Casimir bounds for spins 5/2 on a polyhedron of 8 triangles and 6 quadrilaterals

All 12 sites have spin s = 5/2. H = Σ J Sᵢ·Sⱼ over 24 bonds:
J = 3 on 1–9, 1–10, 2–3, 2–12, 3–4, 4–12, 5–6, 5–11, 6–7, 7–11, 8–9, 8–10
J = 1 on 1–2, 3–6, 3–9, 3–12, 4–5, 6–9, 6–11, 7–8, 9–10, 10–11, 10–12, 11–12
Bound E₀, the lowest of its 2.2×10⁹ energies, by splitting H into solvable pieces.

Bounds are rounded outwards (lower ones down, upper ones up). Gaps, the slack and its shares come from the printed numbers.

If H is a sum of pieces, E₀ is at least the sum of their lowest eigenvalues. S(A) sums the spins on the sites A, so S(A)² = Σ s(s+1) + 2Σ Sᵢ·Sⱼ. Two such spins of sizes a and b, coupled to c (written a ⊗ b → c), have S(A)·S(B) = [c(c+1) − a(a+1) − b(b+1)]/2. Images are under the 12 symmetries generated by (3 12)(6 11)(9 10), (1 2)(3 9)(4 8)(5 7)(10 12) and (1 4 7)(2 5 8)(3 6 9)(10 12 11).

Minimizing each bond, E₀ ≥ −12×(5/2)×(5/2 + 1) − 12×3×(5/2)×(5/2 + 1) = −420. That would need S₃·S(2,4,6,9,12) = −5×8.75 = −43.75, below its minimum −33.75.

A star is a site with some of its neighbours. A linear program shares the couplings among stars:
  0.5 S₃·S(2,4,6,9,12) ≥ −0.5×(5/2)×(25/2 + 1) = −16.875 [6 images]
  0.5 S₁·S(2,9,10) ≥ −0.5×(5/2)×(15/2 + 1) = −10.625 [6 images]
  2 S₁·S(9,10) ≥ −2×(5/2)×(5 + 1) = −30; likewise S₂·S(3,12), S₄·S(3,12), S₅·S(6,11), S₇·S(6,11) and S₈·S(9,10)
Pairs in several pieces get their full J: 2×0.5 = 1 on 1–2, 3–6, 3–12; 2 + 2×0.5 = 3 on 1–9 (and pairs equivalent by symmetry). So E₀ ≥ −6×16.875 − 6×10.625 − 6×30 = −345. No weights do better: ⟨Sᵢ·Sⱼ⟩ = −6.25 on 1–2, 3–6, 3–9, 3–12, 4–5, 6–9, 6–11, 7–8, 9–10, 10–11, 10–12, 11–12; −7.5 on 1–9, 1–10, 2–3, 2–12, 3–4, 4–12, 5–6, 5–11, 6–7, 7–11, 8–9, 8–10 obeys all such inequalities at this energy. But it makes S(1,9,10)² = 26.25 + 2×(−2×7.5 − 6.25) = −16.25, below its minimum 0.75.

Adding triangles:
  0.5 S₁·S(2,9,10) ≥ −0.5×(5/2)×(15/2 + 1) = −10.625 [6 images]
  2 S₁·S(9,10) ≥ −2×(5/2)×(5 + 1) = −30; likewise S₂·S(3,12), S₄·S(3,12), S₅·S(6,11), S₇·S(6,11) and S₈·S(9,10)
  0.25 S(1,9,10)² ≥ 0.25×(1/2)×(3/2) = 0.1875; likewise S(2,3,12)², S(3,4,12)², S(5,6,11)², S(6,7,11)² and S(8,9,10)²
  0.5 S(3,6,9)² ≥ 0.5×(1/2)×(3/2) = 0.375; likewise S(10,11,12)²
Pairs in several pieces get their full J: 2×0.5 = 1 on 1–2, 3–12; 2 + 2×0.5 = 3 on 1–9 (and pairs equivalent by symmetry). Subtract the squares' s(s+1) terms, 7.5×8.75 = 65.625. So E₀ ≥ −6×10.625 − 6×30 + 6×0.1875 + 2×0.375 − 65.625 = −307.5. Bicliques such as S(1,3)·S(2,9) gain nothing.

S(A)², S(B)² and S(A)·S(B) commute, so mixed pieces are solvable too, bonded or not:
  −0.12 S(3,12)·S(1,8,9,10) − 0.385 S(3,12)² + 0.385 S(1,8,9,10)² is least at 5 ⊗ 0 → 5: −0.12×0 − 0.385×30 + 0.385×0 = −11.55 [6 images]
  −0.14 S₁·S(2,3,6,12) + 0.06 S(2,3,6,12)² is least at 5/2 ⊗ 2 → 9/2: −0.14×5 + 0.06×6 = −0.34 [12 images]
  0.43 S₃·S(2,4,6,9) + 0.07 S(2,4,6,9)² is least at 5/2 ⊗ 7 → 9/2: 0.43×(−20) + 0.07×56 = −4.68 [6 images]
  0.78 S₁·S(2,9,10) + 0.13 S(2,9,10)² is least at 5/2 ⊗ 15/2 → 5: 0.78×(−21.25) + 0.13×63.75 = −8.2875 [6 images]
  −1.82 S₁·S₈ ≥ −1.82×(5/2)×(5/2) = −11.375; likewise S₂·S₄ and S₅·S₇
  0.01 S₁·S₉ ≥ −0.01×(5/2)×(5/2 + 1) = −0.0875 [12 images]
Pairs in several pieces get their full J: 2×0.78 − 4×0.14 = 1 on 1–2; 0.26 + 0.14 − 0.12 − 2×0.14 = 0 on 1–3; 0.14 + 0.12 − 0.12 − 0.14 = 0 on 1–6; 2×0.77 + 2×0.14 − 1.82 = 0 on 1–8; 0.78 + 2×0.77 + 0.43 + 2×0.12 + 0.01 = 3 on 1–9; 2×0.43 + 0.14 + 2×0.12 − 2×0.12 = 1 on 3–6; 2×0.12 − 2×0.12 = 0 on 3–10; 2×0.77 + 2×0.26 + 4×0.12 − 2×0.77 = 1 on 3–12 (and pairs equivalent by symmetry). Subtract the squares' s(s+1) terms, 11.52×8.75 = 100.8. So E₀ ≥ −6×11.55 − 12×0.34 − 6×4.68 − 6×8.2875 − 3×11.375 − 12×0.0875 − 100.8 = −287.16.

Any state's mean energy bounds E₀ from above. A collinear state with 2, 4, 5, 7, 9, 10 down frustrates 3–6, 3–12, 4–5, 6–11, 9–10, 11–12 and gives −12×18.75 − 6×6.25 + 6×6.25 = −225. In a coupled state Sᵢ acts as gᵢS(A) (projection theorem), with g = 1 at first. Joining A to B adds the energy K times the product S(A)·S(B), where K = Σ J gᵢgⱼ over the bonds between them:
  Align S(1,6,8) to 15/2: g = 1/3.
  Align S(2,4) to 5: g = 1/2.
  Align S(3,12) to 5: g = 1/2, inner bonds 1×6.25 = 6.25.
  Align S(5,7,10) to 15/2: g = 1/3.
  S(2,4) with S(3,12), 5 ⊗ 5 → 0: product (0 − 30 − 30)/2 = −30, K = 4×3×(1/2)×(1/2) = 3, energy −90.
  S(1,6,8) with S₉, 15/2 ⊗ 5/2 → 5: product (30 − 63.75 − 8.75)/2 = −21.25, K = 2×3×(1/3) + 1×(1/3) = 7/3, energy −595/12; g scales by (63.75 − 21.25)/30 = 17/12 and −5/12.
  S(1,6,8,9) with S₁₁, 5 ⊗ 5/2 → 15/2: product (63.75 − 30 − 8.75)/2 = 12.5, K = 1×(17/36) = 17/36, energy 425/72; g scales by (30 + 12.5)/63.75 = 2/3 and 1/3.
  S(1,6,8,9,11) with S(5,7,10), 15/2 ⊗ 15/2 → 0: product (0 − 63.75 − 63.75)/2 = −63.75, K = 4×3×(17/54)×(1/3) + 1×(17/54)×(1/3) + 1×(−5/18)×(1/3) + 2×3×(1/3)×(1/3) + 1×(1/3)×(1/3) = 166/81, energy −7055/54.
So E₀ ≤ 6.25 − 90 − 595/12 + 425/72 − 7055/54 < −258.07, with S = 0.

method | certified E₀ | relative gap to −273.20
24 bonds | ≥ −420.00 | 54%
+ 180 stars | ≥ −345.00 | 26%
+ 8 triangles | ≥ −307.50 | 13%
+ 12 bicliques | ≥ −307.50 | 13%
45 pieces as above | ≥ −287.16 | 5.1%
best mixed pieces found on pairs, ≤ 6 connected sites, stars or bicliques (0.1 s) | ≥ −286.73 | 5.0%
SDP, ⟨O†O⟩ ≥ 0 for O linear in the spins (10 moments, <0.1 s) | ≥ −330.89 | 21%
SDP, O quadratic (236 moments, 0.2 s) | ≥ −275.25 | 0.75%
collinear | ≤ −225.00 | 18%
coupled | ≤ −258.07 | 5.5%
matrix-product state (80 multiplets kept, S = 0, 3 s) | ≤ −273.20 | 0

Uncertified ⟨Sᵢ·Sⱼ⟩, averaged over images, in the matrix-product state (coupled state in brackets): −3.97 (−2.23) on 1–2, −7.28 (−7.09) on 1–9, −2.95 (−2.36) on 3–6, 6.21 (6.02) on 3–12. The last split's slack, −273.2 + 287.16 = 13.96, divides among its pieces by how far their means in that state (from unrounded correlations) exceed their minima:
piece | mean | minimum | share with images
−0.14 S₁·S(2,3,6,12) + 0.06 S(2,3,6,12)² | 0.017 | −0.34 | 31%
−0.12 S(3,12)·S(1,8,9,10) − 0.385 S(3,12)² + 0.385 S(1,8,9,10)² | −10.95 | −11.55 | 26%
0.78 S₁·S(2,9,10) + 0.13 S(2,9,10)² | −7.74 | −8.2875 | 24%
0.43 S₃·S(2,4,6,9) + 0.07 S(2,4,6,9)² | −4.38 | −4.68 | 13%
−1.82 S₁·S₈ | −11.11 | −11.375 | 6%
0.01 S₁·S₉ | −0.073 | −0.0875 | 1%
Rounding makes the shares total 101%.